Sharing out the kinetic energy in H₇⁶⁺ as a capped trigonal prism

Nuclei 1–3 (charge 1) are at height z = 0.72, 0.72 from the z axis, at azimuths 0°, 120° and 240°; nuclei 4–6 (charge 1) are at height z = −0.72, 0.72 from the z axis, at azimuths 0°, 120° and 240°; nucleus 7 (charge 1) is at (0,0,1.68). They are held fixed. An electron in ℝ³, at distances r₁, …, r₇ from them, has H = −½Δ − 1/r₁ − … − 1/r₇ in atomic units. How well do fragments of fewer than 7 nuclei bound its ground energy E from below?

Bounds are rounded outwards (lower ones down, upper ones up). Gaps, and the percentages of them closed, come from the printed bounds.

The point group C₃v makes the sites within {1–3} and {4–6} equivalent. The distances are
site | to 1 | to 2 | to 3 | to 4 | to 5 | to 6 | to 7
1 | 0 | 1.25 | 1.25 | 1.44 | 1.90 | 1.90 | 1.2
4 | 1.44 | 1.90 | 1.90 | 0 | 1.25 | 1.25 | 2.51
7 | 1.2 | 1.2 | 1.2 | 2.51 | 2.51 | 2.51 | 0

If H is an average of Hamiltonians with charges on fewer sites, E is at least the average of their ground energies, since H's ground state is a trial state for each of these fragments. If each fragment's weight is shared among its images under C₃v, it's enough to match the total charges 3 on {1–3}, 3 on {4–6} and 1 on {7}. Single atoms do best with charge 7 each and the weights 3/7, 3/7 and 1/7, which gives E ≥ −24.5. For more sites, a search with linear programs picks weights, and charges in steps of 0.5. Beyond pairs it skips some sets of sites, favouring the most spread out. Pairs are certified in spheroidal coordinates, larger fragments by Birman–Schwinger.

With nearest-neighbour pairs:
−½Δ − 4.5/r₁ − 1.5/r₇ (sites 1.2 apart) ≥ −11.39, weight 2/3
−½Δ − 4.5/r₄ − 4.5/r₅ (sites 1.25 apart) ≥ −14.06, weight 1/3
The charges add up: (2/3)(4.5) = 3 on {1–3}; (1/3)(9) = 3 on {4–6}; (2/3)(1.5) = 1 on {7}. So E ≥ −(2/3)(11.39) − (1/3)(14.06) ≥ −12.28.

With all pairs:
−½Δ − 3.5/r₁ − 3.5/r₂ (sites 1.25 apart) ≥ −9.39, weight 1/7
−½Δ − 3.5/r₁ − 3.5/r₅ (sites 1.90 apart) ≥ −8.06, weight 4/7
−½Δ − 3.5/r₄ − 3.5/r₇ (sites 2.51 apart) ≥ −7.54, weight 2/7
The charges add up: (1/7)(7) + (4/7)(3.5) = 3 on {1–3}; (4/7)(3.5) + (2/7)(3.5) = 3 on {4–6}; (2/7)(3.5) = 1 on {7}. So E ≥ −(1/7)(9.39) − (4/7)(8.06) − (2/7)(7.54) ≥ −8.11.

With triples:
−½Δ − 2/r₁ − 2/r₂ − 2.5/r₆ (sites 1.25, 1.90, 1.90 apart) ≥ −5.54, weight 2/9
−½Δ − 2.5/r₁ − 2.5/r₂ − 3/r₆ ≥ −7.39, weight 1/3
−½Δ − 2/r₁ − 2.5/r₅ − 2/r₇ (sites 1.90, 1.2, 2.51 apart) ≥ −5.33, weight 2/9
−½Δ − 2/r₄ − 2/r₅ − 2.5/r₇ (sites 1.25, 2.51, 2.51 apart) ≥ −5.03, weight 2/9
The charges add up: (2/9)(4) + (1/3)(5) + (2/9)(2) = 3 on {1–3}; (2/9)(2.5) + (1/3)(3) + (2/9)(2.5) + (2/9)(4) = 3 on {4–6}; (2/9)(2) + (2/9)(2.5) = 1 on {7}. So E ≥ −(2/9)(5.54) − (1/3)(7.39) − (2/9)(5.33) − (2/9)(5.03) ≥ −6.00.

With quadruples:
−½Δ − 2/r₁ − 2/r₂ − 1.5/r₄ − 2/r₆ (sites 1.25, 1.44, 1.90, 1.90, 1.90, 1.25 apart) ≥ −6.24, weight 2/7
−½Δ − 1.5/r₁ − 1.5/r₂ − 2/r₆ − 1/r₇ (sites 1.25, 1.90, 1.2, 1.90, 1.2, 2.51 apart) ≥ −4.63, weight 3/7
−½Δ − 2/r₁ − 2/r₅ − 2/r₆ − 2/r₇ (sites 1.90, 1.90, 1.2, 1.25, 2.51, 2.51 apart) ≥ −6.18, weight 2/7
The charges add up: (2/7)(4) + (3/7)(3) + (2/7)(2) = 3 on {1–3}; (2/7)(3.5) + (3/7)(2) + (2/7)(4) = 3 on {4–6}; (3/7)(1) + (2/7)(2) = 1 on {7}. So E ≥ −(2/7)(6.24) − (3/7)(4.63) − (2/7)(6.18) ≥ −5.54.

All 7 nuclei together, with 13 Sturmian shells each, give −5.1053 ≤ E ≤ −5.1023 in 1.5 s. Gaps are measured from −5.1023.
fragments | site sets tried | lower | gap/(−E) | previous gap closed | added time
atoms | 3 | −24.5 | 380% | – | –
nearest-neighbour pairs | 2 | −12.28 | 141% | 63% | 0.5 s
all pairs | 6 | −8.11 | 59% | 58% | 0.4 s
triples | 8 | −6.00 | 18% | 70% | 14 s
quadruples | 6 | −5.54 | 8.6% | 51% | 20 s

By weight, the chosen pairs are 1.98 apart, against 1.64 over all 21 pairs. Searching again without one pair and its equivalents takes −8.11 to −8.68 for {4,7}, −8.56 for {1,5} and −8.20 for {1,2}. The pair bound lets each fragment choose its own state, with these uncertified moments:
state | ⟨−½Δ⟩ | ⟨1/r⟩ at 1–3 | ⟨1/r⟩ at 4–6 | ⟨1/r⟩ at 7
{1,2}, charges 3.5, 3.5 | 5.35 | 2.10 | – | –
{1,5}, charges 3.5, 3.5 | 5.76 | 1.97 | 1.97 | –
{4,7}, charges 3.5, 3.5 | 6.03 | – | 1.94 | 1.94
all 7 | 1.1 | 1.05 | 0.762 | 0.806
On average they pay 5.78 of kinetic energy for 13.9 of attraction, where the real state pays 1.1 for 6.2.

The nuclei repel by at least 13.74, so the −12.28 from nearest-neighbour pairs, unlike the atoms' bound, puts this geometry above −0.5, the energy of hydrogen and 6 distant bare nuclei.